A ground-state mean from energy bounds: a multi-spin Ising model in a transverse field on an open chain of four sites

Each site has a spin ½ with Pauli matrices X, Y, Z, and a string is a product of these. Enclose ⟨O⟩ in any ground state, for
  (a) H = −2Z₁Z₂Z₃ − 2Z₂Z₃Z₄ − 4X₁ − 3X₂ − 3X₃ − 4X₄
    O = Z₁Z₂Z₃ + Z₂Z₃Z₄
  (b) H = 2Z₁Z₂Z₃ + 2Z₂Z₃Z₄ − X₁ − 4X₂ − 4X₃ − X₄
    O = X₁ + X₂ + X₃ + X₄
  (c) H = −Z₁Z₂Z₃ − Z₂Z₃Z₄ − X₁ − X₂ − X₃ − X₄
    O = X₁ + X₂ + X₃ + X₄

Bounds are rounded outwards (lower ones down, upper ones up). Percentages come from the rounded numbers as printed.

(a) For an upper bound, start from the state with X₁ = X₂ = X₃ = X₄ = 1. With c = cos θ and s = sin θ, U = exp(iθG/2) has U†PU = cP + i·sPG if P anticommutes with G. Apply U in turn for
  G = Z₂Z₃Y₄, c₁ = 40/41, s₁ = 9/41
  G = Y₁Z₂Z₃, c₂ = 40/41, s₂ = 9/41
Only products of the fixed strings have nonzero means in the starting state, so ⟨Z₁Z₂Z₃⟩ = s₂ = 9/41, ⟨Z₂Z₃Z₄⟩ = s₁ = 9/41, ⟨X₁⟩ = c₂ = 40/41, ⟨X₂⟩ = ⟨X₃⟩ = c₁c₂ = 1600/1681, ⟨X₄⟩ = c₁ = 40/41. This gives ⟨H⟩ = −2·(9/41) − 2·(9/41) − 4·(40/41) − 3·(1600/1681) − 3·(1600/1681) − 4·(40/41) ≤ −14.3938.

If K = H + λO has ⟨K⟩ ≥ L in every state, then in a ground state λ⟨O⟩ is at least L minus the trial energy.

For λ = 1, K = −Z₁Z₂Z₃ − Z₂Z₃Z₄ − 4X₁ − 3X₂ − 3X₃ − 4X₄. On any set of mutually anticommuting strings P, Σ⟨P⟩² ≤ 1, because the operator Σ⟨P⟩P has the mean Σ⟨P⟩² and squares to that same number. These inequalities can be added with weights. The weighted sets
  4 × {Z₁Z₂Z₃, X₁}
  3 × {Z₁Z₂Z₃, X₂}
  3 × {Z₂Z₃Z₄, X₃}
  4 × {Z₂Z₃Z₄, X₄}
add up to 7⟨Z₁Z₂Z₃⟩² + 7⟨Z₂Z₃Z₄⟩² + 4⟨X₁⟩² + 3⟨X₂⟩² + 3⟨X₃⟩² + 4⟨X₄⟩² ≤ 14. By Cauchy–Schwarz, with each squared coupling divided by its coefficient in that sum,
  ⟨K⟩² ≤ 14·(1/7 + 1/7 + 16/4 + 9/3 + 9/3 + 16/4) = 200,
so ⟨O⟩ ≥ (−√200 + 14.3938) ≥ 0.251.

For λ = −1, K = −3Z₁Z₂Z₃ − 3Z₂Z₃Z₄ − 4X₁ − 3X₂ − 3X₃ − 4X₄. The weighted sets
  4 × {Z₁Z₂Z₃, X₁}
  3 × {Z₁Z₂Z₃, X₂}
  3 × {Z₂Z₃Z₄, X₃}
  4 × {Z₂Z₃Z₄, X₄}
add up to 7⟨Z₁Z₂Z₃⟩² + 7⟨Z₂Z₃Z₄⟩² + 4⟨X₁⟩² + 3⟨X₂⟩² + 3⟨X₃⟩² + 4⟨X₄⟩² ≤ 14. By Cauchy–Schwarz,
  ⟨K⟩² ≤ 14·(9/7 + 9/7 + 16/4 + 9/3 + 9/3 + 16/4) = 232,
so ⟨O⟩ ≤ (√232 − 14.3938) ≤ 0.838.

Hence 0.251 ≤ ⟨O⟩ ≤ 0.838, which is 15% of [−2, 2]. Numerically (uncertified) ⟨O⟩ ≈ 0.403.

(b) For an upper bound, start from the state with X₁ = X₂ = X₃ = X₄ = 1. Apply U in turn for
  G = Z₂Z₃Y₄, c₁ = 40/41, s₁ = −9/41
  G = Y₁Z₂Z₃, c₂ = 40/41, s₂ = −9/41
Then ⟨Z₁Z₂Z₃⟩ = s₂ = −9/41, ⟨Z₂Z₃Z₄⟩ = s₁ = −9/41, ⟨X₁⟩ = c₂ = 40/41, ⟨X₂⟩ = ⟨X₃⟩ = c₁c₂ = 1600/1681, ⟨X₄⟩ = c₁ = 40/41. This gives ⟨H⟩ = 2·(−9/41) + 2·(−9/41) − 40/41 − 4·(1600/1681) − 4·(1600/1681) − 40/41 ≤ −10.4437.

For λ = 1, K = 2Z₁Z₂Z₃ + 2Z₂Z₃Z₄ − 3X₂ − 3X₃. The weighted sets
  1 × {Z₁Z₂Z₃, X₂}
  1 × {Z₂Z₃Z₄, X₃}
add up to ⟨Z₁Z₂Z₃⟩² + ⟨Z₂Z₃Z₄⟩² + ⟨X₂⟩² + ⟨X₃⟩² ≤ 2. By Cauchy–Schwarz,
  ⟨K⟩² ≤ 2·(4 + 4 + 9 + 9) = 52,
so ⟨O⟩ ≥ (−√52 + 10.4437) ≥ 3.232.

For λ = −4, K = 2Z₁Z₂Z₃ + 2Z₂Z₃Z₄ − 5X₁ − 8X₂ − 8X₃ − 5X₄. The weighted sets
  2 × {Z₁Z₂Z₃, X₁}
  3 × {Z₁Z₂Z₃, X₂}
  3 × {Z₂Z₃Z₄, X₃}
  2 × {Z₂Z₃Z₄, X₄}
add up to 5⟨Z₁Z₂Z₃⟩² + 5⟨Z₂Z₃Z₄⟩² + 2⟨X₁⟩² + 3⟨X₂⟩² + 3⟨X₃⟩² + 2⟨X₄⟩² ≤ 10. By Cauchy–Schwarz,
  ⟨K⟩² ≤ 10·(4/5 + 4/5 + 25/2 + 64/3 + 64/3 + 25/2) = 2078/3,
so ⟨O⟩ ≤ (√(2078/3) − 10.4437)/4 ≤ 3.969.

Hence 3.232 ≤ ⟨O⟩ ≤ 3.969, which is 9.2% of [−4, 4]. Numerically ⟨O⟩ ≈ 3.790.

(c) For an upper bound, start from the state with X₁ = X₂ = X₃ = X₄ = 1. Apply U in turn for
  G = Z₂Z₃Y₄, c₁ = 24/25, s₁ = 7/25
  G = Y₁Z₂Z₃, c₂ = 24/25, s₂ = 7/25
Then ⟨Z₁Z₂Z₃⟩ = s₂ = 7/25, ⟨Z₂Z₃Z₄⟩ = s₁ = 7/25, ⟨X₁⟩ = c₂ = 24/25, ⟨X₂⟩ = ⟨X₃⟩ = c₁c₂ = 576/625, ⟨X₄⟩ = c₁ = 24/25. This gives ⟨H⟩ = −7/25 − 7/25 − 24/25 − 576/625 − 576/625 − 24/25 = −4.3232.

For λ = 1/2, K = −Z₁Z₂Z₃ − Z₂Z₃Z₄ − (1/2)X₁ − (1/2)X₂ − (1/2)X₃ − (1/2)X₄. The weighted sets
  1 × {Z₁Z₂Z₃, X₁}
  1 × {Z₁Z₂Z₃, X₂}
  1 × {Z₂Z₃Z₄, X₃}
  1 × {Z₂Z₃Z₄, X₄}
add up to 2⟨Z₁Z₂Z₃⟩² + 2⟨Z₂Z₃Z₄⟩² + ⟨X₁⟩² + ⟨X₂⟩² + ⟨X₃⟩² + ⟨X₄⟩² ≤ 4. By Cauchy–Schwarz,
  ⟨K⟩² ≤ 4·(1/2 + 1/2 + (1/4)/1 + (1/4)/1 + (1/4)/1 + (1/4)/1) = 8,
so ⟨O⟩ ≥ (−√8 + 4.3232)/(1/2) ≥ 2.989.

For λ = −3/2, K = −Z₁Z₂Z₃ − Z₂Z₃Z₄ − (5/2)X₁ − (5/2)X₂ − (5/2)X₃ − (5/2)X₄. The weighted sets
  1 × {Z₁Z₂Z₃, X₁}
  1 × {Z₁Z₂Z₃, X₂}
  1 × {Z₂Z₃Z₄, X₃}
  1 × {Z₂Z₃Z₄, X₄}
add up to 2⟨Z₁Z₂Z₃⟩² + 2⟨Z₂Z₃Z₄⟩² + ⟨X₁⟩² + ⟨X₂⟩² + ⟨X₃⟩² + ⟨X₄⟩² ≤ 4. By Cauchy–Schwarz,
  ⟨K⟩² ≤ 4·(1/2 + 1/2 + (25/4)/1 + (25/4)/1 + (25/4)/1 + (25/4)/1) = 104,
so ⟨O⟩ ≤ (√104 − 4.3232)/(3/2) ≤ 3.917.

Hence 2.989 ≤ ⟨O⟩ ≤ 3.917, which is 12% of [−4, 4]. Numerically ⟨O⟩ ≈ 3.651.